A Delsarte–Yudin test of the 2-element subsets of 11 objects as a ground state of 1/(r² + 1) on S⁹

N = 55 classical particles lie on the unit sphere in ℝ¹⁰, and r is the chord between two. The energy E sums 1/(r² + 1) over all 1485 pairs, and E₀ is its minimum. The candidate is the vectors in ℝ¹¹ with 2 entries 9 and 9 entries −2, normalized, in the hyperplane of zero sum.

Bounds are rounded outwards (lower ones down, upper ones up). Unlike other decimals, differences from a bound (also as percentages) use its printed value.

Each has squared length 198. Moving j of the positive entries, in C(2, j) C(9, j) ways, lowers the dot product by 121j, so the inner product of the unit vectors is 1 − (11/18)j.

With t = x·y = 1 − r²/2, a pair has f(t) = 1/(3 − 2t). The zonal polynomials of S⁹ are P₁ = t, P₂ = (10t² − 1)/9, P₃ = (4t³ − t)/3, P₄ = (56t⁴ − 24t² + 1)/33, … Decimals are calculated from unrounded values, and then rounded.
t | partners n | f | P₂ | P₃ | P₄
−2/9 | 36 | 9/31 | −41/729 | 130/2187 | −29/19683
7/18 | 18 | 9/20 | 83/1458 | −112/2187 | −1609/39366
So E/N = ½ Σ n f = 5751/620. The candidate's structure factors S_k = 1 + Σ n P_k are S₁ = 0, S₂ = 0, S₃ = 539/243, S₄ = 154/729, so it's a 2-design. Any configuration's S_k are sums of squares, and for h = Σ c_k P_k,
2E/N = 55c₀ − h(1) + Σ n (f − h) + Σ_(k≥1) c_k S_k.
A bound needs h ≤ f and c₁, c₂, … ≥ 0.

Interpolating f at its own −2/9, −2/9, 7/18, 7/18 gives Newton coefficients 9/31, 162/961, 729/4805, 6561/48050, and h = 334989/961000 + (48681/192200) P₁ + (137781/961000) P₂ + (19683/192200) P₃. It proves E₀/N ≥ 9.1622, and misses the candidate by (c₃S₃)/2 ≈ 0.114.

In an ideal 3-design, the 54 partners would have Σt = −1, Σt² = 9/2, Σt³ = −1. Gauss quadrature puts them at the roots of 88t² + 18t − 7, that is at −0.4023, 0.1977, with weights 19.46, 34.54. Let h touch f nearby. The divided differences of f at −2/5, −2/5, 1/5, 1/5 are
order 0: 5/19, 5/19, 5/13, 5/13
order 1: 50/361, 50/247, 50/169
order 2: 500/4693, 500/3211
order 3: 5000/61009
Newton's products expand as
t + 2/5 = 2/5 + P₁
(t + 2/5)² = 13/50 + (4/5) P₁ + (9/10) P₂
(t + 2/5)²(t − 1/5) = 7/250 + (1/4) P₁ + (27/50) P₂ + (3/4) P₃
So h = 21265/61009 + (14900/61009) P₁ + (450/3211) P₂ + (3750/61009) P₃. The slack f − h = (5000/61009)(t + 2/5)²(t − 1/5)²/(3/2 − t) is nonnegative on [−1, 1). Hence E₀/N ≥ (55c₀ − h(1))/2 = (55 × 21265/61009 − 48465/61009)/2, and
9.1880 ≤ E₀/N ≤ 9.2759.

These bounds differ by 0.0879, which is 50% of the 0.177 saved over random positions. Of the slack, 5.5% comes from t = −2/9, 16.8% from t = 7/18 and 77.7% from S₃. The candidate is not a ground state: numerical descent reaches a verified E/N ≤ 9.1910, which is below the candidate's E/N by 0.0848, or 96% of the gap. So 9.1880 ≤ E₀/N ≤ 9.1910.

Lower degrees give 8.89 (degree 1, contacts at −0.019) and 9.09 (degree 2, contacts at −1, 0.066).